The magnetization curve of the spin-½ Heisenberg zigzag ladder with unequal legs

Each cell n ∈ ℤ has spins aₙ and bₙ of length ½ (ħ = 1), and

H = H₀ − h Sᶻ_total, with H₀ = Σₙ [aₙ·bₙ + bₙ·aₙ₊₁ + 0.5 aₙ·aₙ₊₁ + 0.25 bₙ·bₙ₊₁].

Bound M, the ground state's Sᶻ per cell, for h ≥ 0.

Bounds on energies, M and h are rounded outwards (lower ones down, upper ones up). Widths come from the printed bounds.

Let e(h) be the ground-state energy per cell. At h = 1.2, the translates of

K = 0.32 a₁·b₁ + 0.68 a₂·b₂ + 0.68 b₁·a₂ + 0.32 b₂·a₃ + 0.25 a₁·a₂ + 0.25 a₂·a₃ + 0.25 b₁·b₂ − 0.18 aᶻ₁ − 0.84 aᶻ₂ − 0.18 aᶻ₃ − 0.6 bᶻ₁ − 0.6 bᶻ₂

add up to H. The lowest sectors of K begin at −0.825 for total Sᶻ = −½ (10 states), −1.0043 for ½ (10), −1.001 for 3/2 (5) and −0.5125 for 5/2 (1). So e(1.2) ≥ −1.005.

Below, L ≤ e comes in the same way from clusters of up to eleven spins, with optimized weights. These are separate certificates, which are not printed, and L(1.2) = −0.9809 improves on the bound from K. A matrix-product state with ⟨H₀⟩ ≤ ε and magnetization m (both rounded safely) gives e ≤ U = ε − hm, rounded up. Reversing all spins shows that M ≥ 0 for h > 0. A ground state at h is a trial state at h′, so (h′ − h)M ≤ U(h) − L(h′), and the best h′ on each side gives the last column. A cluster certificate proves M = 1 for h > 2.102.

h | ε | m | U | L | proved M
0 | −0.7662 | 0 | −0.7662 | −0.7725 | within ±0.063
0.2 | −0.7601 | 0.0568 | −0.7714 | −0.7788 | 0 to 0.13
0.4 | −0.7418 | 0.1178 | −0.7889 | −0.7966 | 0.05 to 0.19
0.6 | −0.7124 | 0.1766 | −0.8183 | −0.8259 | 0.10 to 0.25
0.8 | −0.6734 | 0.2325 | −0.8594 | −0.8673 | 0.16 to 0.31
1 | −0.6255 | 0.2857 | −0.9112 | −0.9199 | 0.21 to 0.35
1.2 | −0.5684 | 0.3376 | −0.9735 | −0.9809 | 0.26 to 0.40
1.4 | −0.4967 | 0.3927 | −1.0464 | −1.0532 | 0.32 to 0.46
1.6 | −0.3647 | 0.4796 | −1.132 | −1.1381 | 0.39 to 0.51
1.8 | −0.3321 | 0.5 | −1.2321 | −1.234 | 0.470 to 0.526
2 | −0.0529 | 0.6406 | −1.3341 | −1.3373 | 0.50 to 0.90
2.2 | 0.6875 | 1 | −1.5125 | −1.5125 | 1

The trial magnetization rises at every step of this grid until it saturates.

At h = 1, the rows 0.8 and 1.2 give (−0.8673 + 0.9112)/0.2 ≤ M ≤ (−0.9112 + 0.9809)/0.2. That interval depends on the cluster (a run of sites in the order a₁, b₁, a₂, …) as follows. The row a₁…a₃ beats the −1.005 of K on the same cluster, because K has simple weights in place of the optimal ones.

best of up to three clusters of each length, by the sum of both L | L(0.8) | L(1.2) | M(1) | width, as a part of saturation | time
a₁…b₂ | −0.921 | −1.038 | 0 to 0.64 | 64% | 0.07 s
a₁…a₃ | −0.9 | −1.004 | 0.05 to 0.47 | 42% | 0.07 s
a₁…b₃ | −0.884 | −1.002 | 0.13 to 0.46 | 33% | 0.1 s
a₁…a₄ | −0.877 | −0.991 | 0.17 to 0.40 | 23% | 0.1 s
a₁…b₄ | −0.876 | −0.988 | 0.17 to 0.39 | 22% | 0.8 s
a₁…a₅ | −0.871 | −0.987 | 0.20 to 0.38 | 18% | 1 s
a₁…b₅ | −0.8693 | −0.9827 | 0.20 to 0.36 | 16% | 3 s
first table (up to 11 spins) | −0.8673 | −0.9809 | 0.21 to 0.35 | 14% | 4 s

The rounded table can't prove an exactly flat plateau, but it limits how wide one can be. A state of magnetization M has ⟨H₀⟩ ≥ L + hM for every row of the first table. To be a ground state it must lie at or below every trial energy, which is possible only between the fields listed here for chosen values of M.

M | ⟨H₀⟩ ≥ | lowest h | highest h
0 | −0.7725 | 0 | (−0.7601 + 0.7725)/0.0568 ≤ 0.22
1/2 | −0.334 | (−0.334 + 0.4967)/(0.5 − 0.3927) ≥ 1.51 | (−0.0529 + 0.334)/(0.6406 − 0.5) ≤ 2.00